Lehmann's and Ritz's bounds from two functions for a quadratic-plus-sextic potential in four dimensions

(a) A particle in four dimensions has H = −∇² + V with V = r⁶/20 + r²/2 (ħ²/2m = 1). E₀ < E₁ < … are its levels with angular momentum ℓ = 1. Enclose E₀ and E₁ with 2 × 2 matrices.
(b) As in (a), with V = r⁶/10 + r²/2.
(c) As in (a), with V = r⁶/2 + r²/2.

Bounds, including those on roots, are rounded outwards (lower ones down, upper ones up). Percentage gaps come from the rounded numbers as printed.

(a) Writing ψ = rYf(r), with Y a spherical harmonic, makes f a radial function in 6 dimensions, with ∇²f = f″ + 5f′/r and weight r⁵.

The harmonic potential V₀ = 9r²/4 has levels eₙ = (3/2)(4n + 6). Since
  V − V₀ + 4 = r⁶/20 − 7r²/4 + 4 = (r² − 10/3)²(r²/20 + 23/96) + (3/32)(r² − 34/9)² ≥ 0
min–max gives E₂ ≥ 21 − 4 = 17.

Put K = H − 17, and take χ₁ = φ = e^(−r²) and χ₂ = r²φ. Then Kχ₁ = (r⁶/20 − 7r²/2 − 5)φ and Kχ₂ = (r⁸/20 − 7r⁴/2 + 3r² − 12)φ. Averaging over the normalized φ², ⟨rⁿ⁺²⟩/⟨rⁿ⟩ = (n + 6)/4, so ⟨r²⟩ = 3/2, ⟨r⁴⟩ = 3, ⟨r⁶⟩ = 15/2, ⟨r⁸⟩ = 45/2, ⟨r¹⁰⟩ = 315/4, ⟨r¹²⟩ = 315, ⟨r¹⁴⟩ = 2835/2 and ⟨r¹⁶⟩ = 14175/2. Then
  A₁₁ = (χ₁, Kχ₁) = ⟨r⁶/20 − 7r²/2 − 5⟩ = 3/8 − 21/4 − 5 = −79/8
  A₁₂ = (χ₁, Kχ₂) = ⟨r⁸/20 − 7r⁴/2 + 3r² − 12⟩ = 9/8 − 21/2 + 9/2 − 12 = −135/8
  A₂₂ = (χ₂, Kχ₂) = ⟨r¹⁰/20 − 7r⁶/2 + 3r⁴ − 12r²⟩ = 63/16 − 105/4 + 9 − 18 = −501/16
  B₁₁ = (Kχ₁, Kχ₁) = ⟨r¹²/400 − 7r⁸/20 − r⁶/2 + 49r⁴/4 + 35r² + 25⟩ = 63/80 − 63/8 − 15/4 + 147/4 + 105/2 + 25 = 8273/80
  B₁₂ = (Kχ₁, Kχ₂) = ⟨r¹⁴/400 − 7r¹⁰/20 − r⁸/10 + 233r⁶/20 + 7r⁴ + 27r² + 60⟩ = 567/160 − 441/16 − 9/4 + 699/8 + 21 + 81/2 + 60 = 29217/160
  B₂₂ = (Kχ₂, Kχ₂) = ⟨r¹⁶/400 − 7r¹²/20 + 3r¹⁰/10 + 221r⁸/20 − 21r⁶ + 93r⁴ − 72r² + 144⟩ = 567/32 − 441/4 + 189/8 + 1989/8 − 315/2 + 279 − 108 + 144 = 10791/32
and the overlaps are S = [[1, 3/2], [3/2, 3]]. A is negative definite, with determinant 3129/128.

Write E = 17 − s. Ritz's det(A + sS) = 0 is 32s² − 440s + 1043 = 0, with roots of at least 10.705 and 3.044. Lehmann's det(B + sA) = 0 is 208600s² − 3457520s + 13035447 = 0, with roots of at most 10.776 and 5.8. The latter is Ritz's method for 1/K on the vectors Kχ, and gives lower bounds on E₀ and E₁, since K has no third negative level.

So 6.224 ≤ E₀ ≤ 6.295 and 11.200 ≤ E₁ ≤ 13.956, gaps of 1.1% and 41% of the numerical spacing. The uncertified numerical values are 6.2685 and 13.0249.

(b) The harmonic potential V₀ = 4r² has levels eₙ = 2(4n + 6). Since
  V − V₀ + 8 = r⁶/10 − 7r²/2 + 8 = (r² − 10/3)²(r²/10 + 23/48) + (3/16)(r² − 34/9)² ≥ 0
min–max gives E₂ ≥ 28 − 8 = 20.

Put K = H − 20, and take χ₁ = φ = e^(−r²) and χ₂ = r²φ. Then Kχ₁ = (r⁶/10 − 7r²/2 − 8)φ and Kχ₂ = (r⁸/10 − 7r⁴/2 − 12)φ. Averaging over the normalized φ², ⟨rⁿ⁺²⟩/⟨rⁿ⟩ = (n + 6)/4, so ⟨r²⟩ = 3/2, ⟨r⁴⟩ = 3, ⟨r⁶⟩ = 15/2, ⟨r⁸⟩ = 45/2, ⟨r¹⁰⟩ = 315/4, ⟨r¹²⟩ = 315, ⟨r¹⁴⟩ = 2835/2 and ⟨r¹⁶⟩ = 14175/2. Then
  A₁₁ = (χ₁, Kχ₁) = ⟨r⁶/10 − 7r²/2 − 8⟩ = 3/4 − 21/4 − 8 = −25/2
  A₁₂ = (χ₁, Kχ₂) = ⟨r⁸/10 − 7r⁴/2 − 12⟩ = 9/4 − 21/2 − 12 = −81/4
  A₂₂ = (χ₂, Kχ₂) = ⟨r¹⁰/10 − 7r⁶/2 − 12r²⟩ = 63/8 − 105/4 − 18 = −291/8
  B₁₁ = (Kχ₁, Kχ₁) = ⟨r¹²/100 − 7r⁸/10 − 8r⁶/5 + 49r⁴/4 + 56r² + 64⟩ = 63/20 − 63/4 − 12 + 147/4 + 84 + 64 = 3203/20
  B₁₂ = (Kχ₁, Kχ₂) = ⟨r¹⁴/100 − 7r¹⁰/10 − 4r⁸/5 + 221r⁶/20 + 28r⁴ + 42r² + 96⟩ = 567/40 − 441/8 − 18 + 663/8 + 84 + 63 + 96 = 10677/40
  B₂₂ = (Kχ₂, Kχ₂) = ⟨r¹⁶/100 − 7r¹²/10 + 197r⁸/20 + 84r⁴ + 144⟩ = 567/8 − 441/2 + 1773/8 + 252 + 144 = 468
and the overlaps are S = [[1, 3/2], [3/2, 3]]. A is negative definite, with determinant 357/8.

Write E = 20 − s. Ritz's det(A + sS) = 0 is 2s² − 35s + 119 = 0, with roots of at least 12.88 and 4.619. Lehmann's det(B + sA) = 0 is 23800s² − 461330s + 1973997 = 0, with roots of at most 13.007 and 6.377.

So 6.993 ≤ E₀ ≤ 7.120 and 13.623 ≤ E₁ ≤ 15.381, gaps of 1.6% and 22% of the numerical spacing. The uncertified numerical values are 7.0660 and 15.0130.

(c) The harmonic potential V₀ = 9r² has levels eₙ = 3(4n + 6). Since
  V − V₀ + 27/2 = r⁶/2 − 17r²/2 + 27/2 = (r² − 7/3)²(r²/2 + 5/6) + (3/2)(r² − 22/9)² ≥ 0
min–max gives E₂ ≥ 42 − 27/2 = 57/2.

Put K = H − 57/2, and take χ₁ = φ = e^(−3r²/2) and χ₂ = r²φ. Then Kχ₁ = (r⁶/2 − 17r²/2 − 21/2)φ and Kχ₂ = (r⁸/2 − 17r⁴/2 + 3r²/2 − 12)φ. Averaging over the normalized φ², ⟨rⁿ⁺²⟩/⟨rⁿ⟩ = (n + 6)/6, so ⟨r²⟩ = 1, ⟨r⁴⟩ = 4/3, ⟨r⁶⟩ = 20/9, ⟨r⁸⟩ = 40/9, ⟨r¹⁰⟩ = 280/27, ⟨r¹²⟩ = 2240/81, ⟨r¹⁴⟩ = 2240/27 and ⟨r¹⁶⟩ = 22400/81. Then
  A₁₁ = (χ₁, Kχ₁) = ⟨r⁶/2 − 17r²/2 − 21/2⟩ = 10/9 − 17/2 − 21/2 = −161/9
  A₁₂ = (χ₁, Kχ₂) = ⟨r⁸/2 − 17r⁴/2 + 3r²/2 − 12⟩ = 20/9 − 34/3 + 3/2 − 12 = −353/18
  A₂₂ = (χ₂, Kχ₂) = ⟨r¹⁰/2 − 17r⁶/2 + 3r⁴/2 − 12r²⟩ = 140/27 − 170/9 + 2 − 12 = −640/27
  B₁₁ = (Kχ₁, Kχ₁) = ⟨r¹²/4 − 17r⁸/2 − 21r⁶/2 + 289r⁴/4 + 357r²/2 + 441/4⟩ = 560/81 − 340/9 − 70/3 + 289/3 + 357/2 + 441/4 = 107207/324
  B₁₂ = (Kχ₁, Kχ₂) = ⟨r¹⁴/4 − 17r¹⁰/2 − 9r⁸/2 + 265r⁶/4 + 153r⁴/2 + 345r²/4 + 126⟩ = 560/27 − 2380/27 − 20 + 1325/9 + 102 + 345/4 + 126 = 40399/108
  B₂₂ = (Kχ₂, Kχ₂) = ⟨r¹⁶/4 − 17r¹²/2 + 3r¹⁰/2 + 241r⁸/4 − 51r⁶/2 + 825r⁴/4 − 36r² + 144⟩ = 5600/81 − 19040/81 + 140/9 + 2410/9 − 170/3 + 275 − 36 + 144 = 11981/27
and the overlaps are S = [[1, 1], [1, 4/3]]. A is negative definite, with determinant 38333/972.

Write E = 57/2 − s. Ritz's det(A + sS) = 0 is 324s² − 8100s + 38333 = 0, with roots of at least 18.659 and 6.34. Lehmann's det(B + sA) = 0 is 1379988s² − 38826932s + 241550665 = 0, with roots of at most 18.85 and 9.286.

So 9.650 ≤ E₀ ≤ 9.841 and 19.214 ≤ E₁ ≤ 22.160, gaps of 1.6% and 25% of the numerical spacing. The uncertified numerical values are 9.7671 and 21.4876.